Three strictly correlated electrons in a row of two model atoms

On a continuous line, the density ρ is a sum of normalized peaks, with weights 1 for exp(−|x|) and 2 for exp(−2|x − 3|). Pairs at distance d repel with w = exp(−d/5)/d. V is the least mean repulsion of any plan, a joint distribution of the three positions with density ρ.

Bounds on the repulsion are rounded outwards (lower ones down, upper ones up), but the terms of a sum to the nearest. Gaps come from the printed numbers.

Let N(x) be the mean number to the left of x. For falling, convex w, Seidl's plan is optimal (Colombo, De Pascale and Di Marino): draw t uniformly from (0, 1), and put the electrons where N(x) = t, t + 1 and t + 2. It keeps the count in every interval as steady as whole numbers allow. Here the electrons' territories meet at x = 1.77 and 3.01.

To bound its energy, cut t into K equal slices. Since w is convex, a pair's mean repulsion in a slice is at least w at its mean distance (Jensen), and at most the chord of w there, drawn across all distances that the positions' ranges allow (w at the least, if they are unbounded). For K = 5, with the chords from unrounded positions:
t | ranges of the positions | mean positions | repulsion ≥ | ≤
0 to 0.2 | −∞ to −0.92, 1.77 to 2.31, 3.01 to 3.13 | −1.917, 2.072, 3.067 | 0.113 + 0.074 + 0.824 ≥ 1.01 | 1.27
0.2 to 0.4 | −0.92 to −0.23, 2.31 to 2.59, 3.13 to 3.27 | −0.533, 2.458, 3.195 | 0.184 + 0.127 + 1.171 ≥ 1.48 | 1.62
0.4 to 0.6 | −0.23 to 0.21, 2.59 to 2.77, 3.27 to 3.48 | −0.006, 2.684, 3.368 | 0.217 + 0.151 + 1.275 ≥ 1.64 | 1.78
0.6 to 0.8 | 0.21 to 0.85, 2.77 to 2.91, 3.48 to 3.83 | 0.50, 2.84, 3.63 | 0.2676 + 0.1708 + 1.0808 ≥ 1.51 | 1.66
0.8 to 1 | 0.85 to 1.77, 2.91 to 3.01, 3.83 to ∞ | 1.31, 2.96, 4.36 | 0.436 + 0.178 + 0.540 ≥ 1.15 | 1.86

Averaging over the slices, with the last upper bound standing for V in gap/V:
K | V ≥ | V ≤ | gap/V | time
1 | 1.24 | no bound | – | <0.01 s
2 | 1.28 | 3.05 | 128% | 0.01 s
5 | 1.358 | 1.638 | 20% | 0.02 s
20 | 1.3840 | 1.4077 | 1.7% | 0.05 s
100 | 1.38665 | 1.38850 | 0.13% | 0.2 s
500 | 1.386882 | 1.387070 | 0.014% | 1 s

The dual certificate is the Kantorovich potential u, whose slope at x is the leftward force from the other electrons when one is at x. With u(−∞) = 0, uncertified and from unrounded positions:
x | ρ | N(x) | the others | u′ | u
−3.5 | 0.015 | 0.015 | 1.8, 3.0 | 0.04 | 0.11
−3 | 0.025 | 0.025 | 1.9, 3.0 | 0.05 | 0.13
−2.5 | 0.041 | 0.041 | 1.9, 3.0 | 0.06 | 0.16
−2 | 0.068 | 0.068 | 2.0, 3.0 | 0.08 | 0.19
−1.5 | 0.11 | 0.112 | 2.1, 3.1 | 0.10 | 0.24
−1 | 0.18 | 0.184 | 2.3, 3.1 | 0.13 | 0.29
−0.5 | 0.31 | 0.304 | 2.5, 3.2 | 0.16 | 0.37
0 | 0.50 | 0.502 | 2.7, 3.4 | 0.20 | 0.46
0.5 | 0.32 | 0.703 | 2.8, 3.6 | 0.26 | 0.57
1 | 0.22 | 0.834 | 2.9, 3.9 | 0.36 | 0.72
1.5 | 0.21 | 0.938 | 3.0, 4.4 | 0.54 | 0.94
2 | 0.34 | 1.068 | −2.0, 3.0 | 0.84 | 1.27
2.5 | 0.78 | 1.327 | −0.4, 3.2 | 1.85 | 1.92
3 | 2.0 | 1.975 | 1.7, 4.9 | −0.29 | 2.68
3.5 | 0.75 | 2.617 | 0.3, 2.8 | −2.01 | 1.78
4 | 0.28 | 2.856 | 1.1, 2.9 | −0.97 | 1.06
4.5 | 0.11 | 2.945 | 1.5, 3.0 | −0.52 | 0.70
5 | 0.040 | 2.978 | 1.7, 3.0 | −0.31 | 0.50

Moving the peaks, with their shapes fixed (K = 200):
centres | V ≥ | V ≤
0, 1.5 | 1.95803 | 1.95882
0, 2.25 | 1.61149 | 1.61223
0, 4.5 | 1.15081 | 1.15140
0, 6 | 1.04813 | 1.04868